Ranking eight arrangements of Li₂H₂⁶⁺ at R = 1.25 bohr

Two electrons move in the continuum around fixed charges Z = 3, 3, 1 and 1. In atomic units Ĥ is the sum of h = −∇²/2 − ΣZ/r for each electron and the Coulomb energies among the electrons and among the centres. With R = 1.25, the shapes are:
(a) H(1), Li(1), Li(2) and H(2) lie on a line in that order, with spacing R (D∞h)
(b) Li(1), H(1), H(2) and Li(2) lie on a line in that order, with spacing R (D∞h)
(c) Li(1), H(1), Li(2) and H(2) lie on a line in that order, with spacing R (C∞v)
(d) Li(1), Li(2), H(1) and H(2) lie on a line in that order, with spacing R (C∞v)
(e) Li(1), H(1), H(2) and Li(2) go round a rectangle, whose side Li(1)–H(1) is R and whose side H(1)–H(2) is 5R/4 (C2v, in the yz plane)
(f) Li(1), H(1), Li(2) and H(2) go round a rectangle, whose side Li(1)–H(1) is R and whose side H(1)–Li(2) is 5R/4 (C2h)
(g) Li(1), Li(2), H(1) and H(2) go round a rectangle, whose side Li(1)–Li(2) is R and whose side Li(2)–H(1) is 5R/4 (C2v, in the yz plane)
(h) Li(1), H(1), H(2) and Li(2) go round a rectangle, whose side Li(1)–H(1) is R and whose side H(1)–H(2) is 3R/2 (C2v, in the yz plane)
How are their lowest singlets and triplets ordered?

Bounds are rounded outwards (lower ones down, upper ones up). Widths come from the printed bounds.

Each shape's own Coulomb energy, and certified bounds on its lowest one-electron levels, are:

shape | centres' energy | lower bounds on the levels of h
(a) | 2·3/1.25 + 9/1.25 + 2·3/2.5 + 1/3.75 ≈ 14.667 | 1σg −8.536, 1σu −7.520, 1πu −4.235
(b) | 1/1.25 + 2·3/1.25 + 2·3/2.5 + 9/3.75 = 10.4 | 1σg −6.544, 1σu −6.535, 2σg −4.397
(c) | 3·3/1.25 + 1/2.5 + 9/2.5 + 3/3.75 = 12 | 1σ −7.328, 2σ −6.824, 3σ −4.562
(d) | 1/1.25 + 3/1.25 + 9/1.25 + 2·3/2.5 + 3/3.75 = 13.6 | 1σ −8.346, 2σ −7.199, 3σ −4.289
(e) | 2·3/1.25 + 1/1.5625 + 9/1.5625 + 2·3/2.001 ≈ 14.199 | 1a₁ −8.035, 1b₂ −7.474, 2a₁ −4.822
(f) | 2·3/1.25 + 2·3/1.5625 + 1/2.001 + 9/2.001 ≈ 13.638 | 1ag −7.638, 1bu −7.368, 2ag −4.634
(g) | 1/1.25 + 9/1.25 + 2·3/1.5625 + 2·3/2.001 ≈ 14.839 | 1a₁ −8.550, 1b₂ −7.434, 2a₁ −4.961
(h) | 2·3/1.25 + 1/1.875 + 9/1.875 + 2·3/2.253 ≈ 12.796 | 1a₁ −7.520, 1b₂ −7.251, 2a₁ −4.506

The electrons' repulsion is positive, so filling those levels gives a lower bound, called bare. Bazley's bound restores part of the repulsion, by the Cauchy–Schwarz inequality 1/r₁₂ ≥ (Q r₁₂ Q)⁻¹ on a set Q of orbital pairs. Correlated Gaussians give the upper bound. If that lies below Bazley's bound ρ on the next level of the same symmetry (or a later one, if several are treated together), their residual, weighted by the inverse kinetic energy, gives a third lower bound (Temple and Lehmann). The lowest singlet has no node and so is totally symmetric, while for other spins the lower bounds are taken over every symmetry and Gaussians are tried in the likeliest. The leading configurations' weights are uncertified. Energies below include the centres' own, unrounded. Each enclosure's width is divided by the difference between the table's highest and lowest upper bounds, and braces group overlapping enclosures.

singlet | lowest found | bare | Bazley | best enclosure | width
(a) | ¹Σg⁺ (1σg)² 93% | −2.406 | −1.231 | [−1.17377677, −1.17376813] | 0.00056%
(b) | ¹Σg⁺ (1σg)² 50% | −2.688 | −2.402 | [−2.3937240, −2.3936986] | 0.0017%
(c) | ¹Σ⁺ 1σ 2σ 93% | −2.656 | −1.744 | [−1.722826, −1.722595] | 0.015%
(d) | ¹Σ⁺ (1σ)² 91% | −3.092 | −1.850 | [−1.7875729, −1.7874746] | 0.0064%
(e) | ¹A₁ (1a₁)² 85% | −1.872 | −0.898 | [−0.8602167, −0.8601708] | 0.0030%
(f) | ¹Ag (1ag)² 71% | −1.639 | −0.900 | [−0.8803822, −0.8803286] | 0.0035%
(g) | ¹A₁ (1a₁)² 94% | −2.262 | −1.061 | [−1.0073929, −1.0073673] | 0.0017%
(h) | ¹A₁ (1a₁)² 71% | −2.245 | −1.490 | [−1.4655587, −1.4655149] | 0.0029%

So (b) < (d) < (c) < (h) < (a) < (g) < (f) < (e), with (b) the lowest of these by at least 0.6061257. Of 28 comparisons with the upper bounds, the bare bounds settle 6, Bazley's 27 and the best 28. Without the centres' energy the order is (g) < (a) < (d) < (e) < (f) < (h) < (c) < (b).

triplet | lowest found | bare | Bazley | best enclosure | width
(a) | ³Σu⁺ 1σg 1σu over 99% | −1.390 | −0.608 | [−0.59194856, −0.59194438] | 0.00020%
(b) | ³Σu⁺ 1σg 1σu over 99% | −2.679 | −2.402 | [−2.3936361, −2.3936243] | 0.00057%
(c) | ³Σ⁺ 1σ 2σ over 99% | −2.152 | −1.733 | [−1.7130051, −1.7129721] | 0.0016%
(d) | ³Σ⁺ 1σ 2σ over 99% | −1.945 | −1.156 | [−1.1392593, −1.1392276] | 0.0015%
(e) | ³B₂ 1a₁ 1b₂ over 99% | −1.311 | −0.648 | [−0.62603832, −0.62602970] | 0.00042%
(f) | ³Bu 1ag 1bu over 99% | −1.369 | −0.832 | [−0.81755870, −0.81754884] | 0.00048%
(g) | ³B₂ 1a₁ 1b₂ over 99% | −1.146 | −0.341 | [−0.32487089, −0.32486259] | 0.00040%
(h) | ³B₂ 1a₁ 1b₂ over 99% | −1.976 | −1.424 | [−1.40416472, −1.40415730] | 0.00036%

So (b) < (c) < (h) < (d) < (f) < (e) < (a) < (g), with (b) the lowest of these by at least 0.6806192. Of 28 comparisons with the upper bounds, the bare bounds settle 15, Bazley's 28 and the best 28. Without the centres' energy the order is (a) < (g) < (e) < (d) < (f) < (h) < (c) < (b).